Lowest level of a decomino with free and hard walls

· · · A
B C D E
F G H ·
I J · ·

In the union of these 10 unit squares, a particle has the energy ∫|∇ψ|² + ∮αψ², so that ∂ψ/∂n + αψ = 0 on the boundary. Here α = ∞ (hard, ψ = 0) along the left of BFI, the top of BCD and the bottom of H; and α = 0 (free, or Neumann) on every other wall. Bound the lowest eigenvalue λ, in the continuum. Which shared edges matter most to the lower bound?

Bounds are rounded outwards (lower ones down, upper ones up). Gaps and losses come from the printed bounds.

Along a straight run of squares, the energy per unit probability is at least the lowest level of an interval with the same length and end coefficients.

direction | runs | length | α at the ends | level ≥
along x | A | 1 | 0, 0 | 0
along x | BCDE | 4 | 0, ∞ | 0.154
along x | FGH | 3 | 0, ∞ | 0.274
along x | IJ | 2 | 0, ∞ | 0.616
along y | AE | 2 | 0, 0 | 0
along y | BFI, CGJ | 3 | 0, ∞ | 0.274
along y | DH | 2 | ∞, ∞ | 2.467

No square's two runs are cheaper than A's, so slicing gives only λ ≥ 0.

From above, try a piecewise bilinear ψ with these corner values:

 ·  ·  · 20 17
 0  0  0  0 16
 0  1  2  6 11
 0  1  0  0  ·
 0  1  1  ·  ·

Summed over A to J, ∫|∇ψ|² = (1276 + 4 + 16 + 136 + 784 + 6 + 10 + 136 + 6 + 4)/6 = 1189/3 and ∫ψ² = (6868 + 4 + 28 + 208 + 2812 + 12 + 40 + 208 + 12 + 22)/36 = 5107/18. So λ ≤ 7134/5107 ≤ 1.397.

Hersch's method gives each shared edge its own number p, and adds p∫ψ² over that edge to the energy on one side and −p∫ψ² on the other, which changes nothing in total. Each square then separates into intervals with these Robin coefficients at their ends (α at walls), and λ is at least the lowest square's level. The table gives each interval's two coefficients and its ground state, with rounded constants and coordinates measured within the square, and adds up the exact levels, each rounded down.

square | x ends: ground state | y ends: ground state | level ≥
A | (0, 0): 1 | (0.5, 0): cos(0.653(1−y)) | 0.426
B | (∞, −1.1): sinh(0.553x) | (−0.7, ∞): sin(0.921(1−y)) | −0.307 + 0.847 = 0.540
C | (1.1, −1): sinh(0.985x + 1.4) | (−0.4, ∞): sin(1.26(1−y)) | −0.970 + 1.598 = 0.628
D | (1, −1.8): cosh(1.83x + 0.61) | (1, ∞): sin(2.03(1−y)) | −3.340 + 4.115 = 0.775
E | (1.8, 0): cos(1.04(1−x)) | (0, −0.5): cosh(0.772y) | 1.091 − 0.596 = 0.495
F | (∞, −1): x | (−0.1, 0.7): cos(0.663y + 0.15) | 0.439
G | (1, −0.5): 1 + 1.00x | (0.1, 0.4): cos(0.679y − 0.15) | 0.460
H | (0.5, 0): cos(0.653(1−x)) | (∞, −1): y | 0.426
I | (∞, −0.8): sin(0.759x) | (0, 0.1): cos(0.311y) | 0.576 + 0.096 = 0.672
J | (0.8, 0): cos(0.791(1−x)) | (0, −0.1): cosh(0.322y) | 0.625 − 0.104 = 0.521

Hence λ ≥ 0.426, set by A and H. Subdividing tightens this. Each row below uses the optimal p on its grid for the lower bound, and Rayleigh–Ritz with piecewise biquadratic functions for the upper one. Graded parts grow as 1:3:5:… from both ends.

parts per side | numbers p | functions | lower | upper | gap/upper | time
1 | 12 | 41 | 0.460 | 0.895 | 49% | 9 ms
2 equal | 64 | 163 | 0.515 | 0.821 | 37% | 20 ms
4 graded | 288 | 647 | 0.606 | 0.748 | 19% | 40 ms
8 graded | 1216 | 2575 | 0.658 | 0.721 | 8.7% | 0.1 s
16 graded | 4992 | 10271 | 0.683 | 0.710 | 3.8% | 0.7 s

The undivided squares give 0.4602 with optimal p. Here one edge at a time is held at p = 0, a plain Neumann cut, and the others are re-optimized.

edge | size of its best p | λ ≥ | loss
A–E | 0.55 | 0 | 0.4602
D–E | 1.89 | 0 | 0.4602
D–H | 1.01 | 0.4054 | 0.0548
I–J | 0.87 | 0.4550 | 0.0052
G–H | 0.58 | 0.4557 | 0.0045
C–D | 1.03 | 0.4562 | 0.0040
F–G | 1.01 | 0.4576 | 0.0026
C–G | 0.44 | 0.4593 | 0.0009
G–J | 0.19 | 0.4596 | 0.0006
B–C | 1.10 | 0.4597 | 0.0005
B–F | 0.73 | 0.4600 | 0.0002
F–I | 0.08 | 0.4602 | <0.0001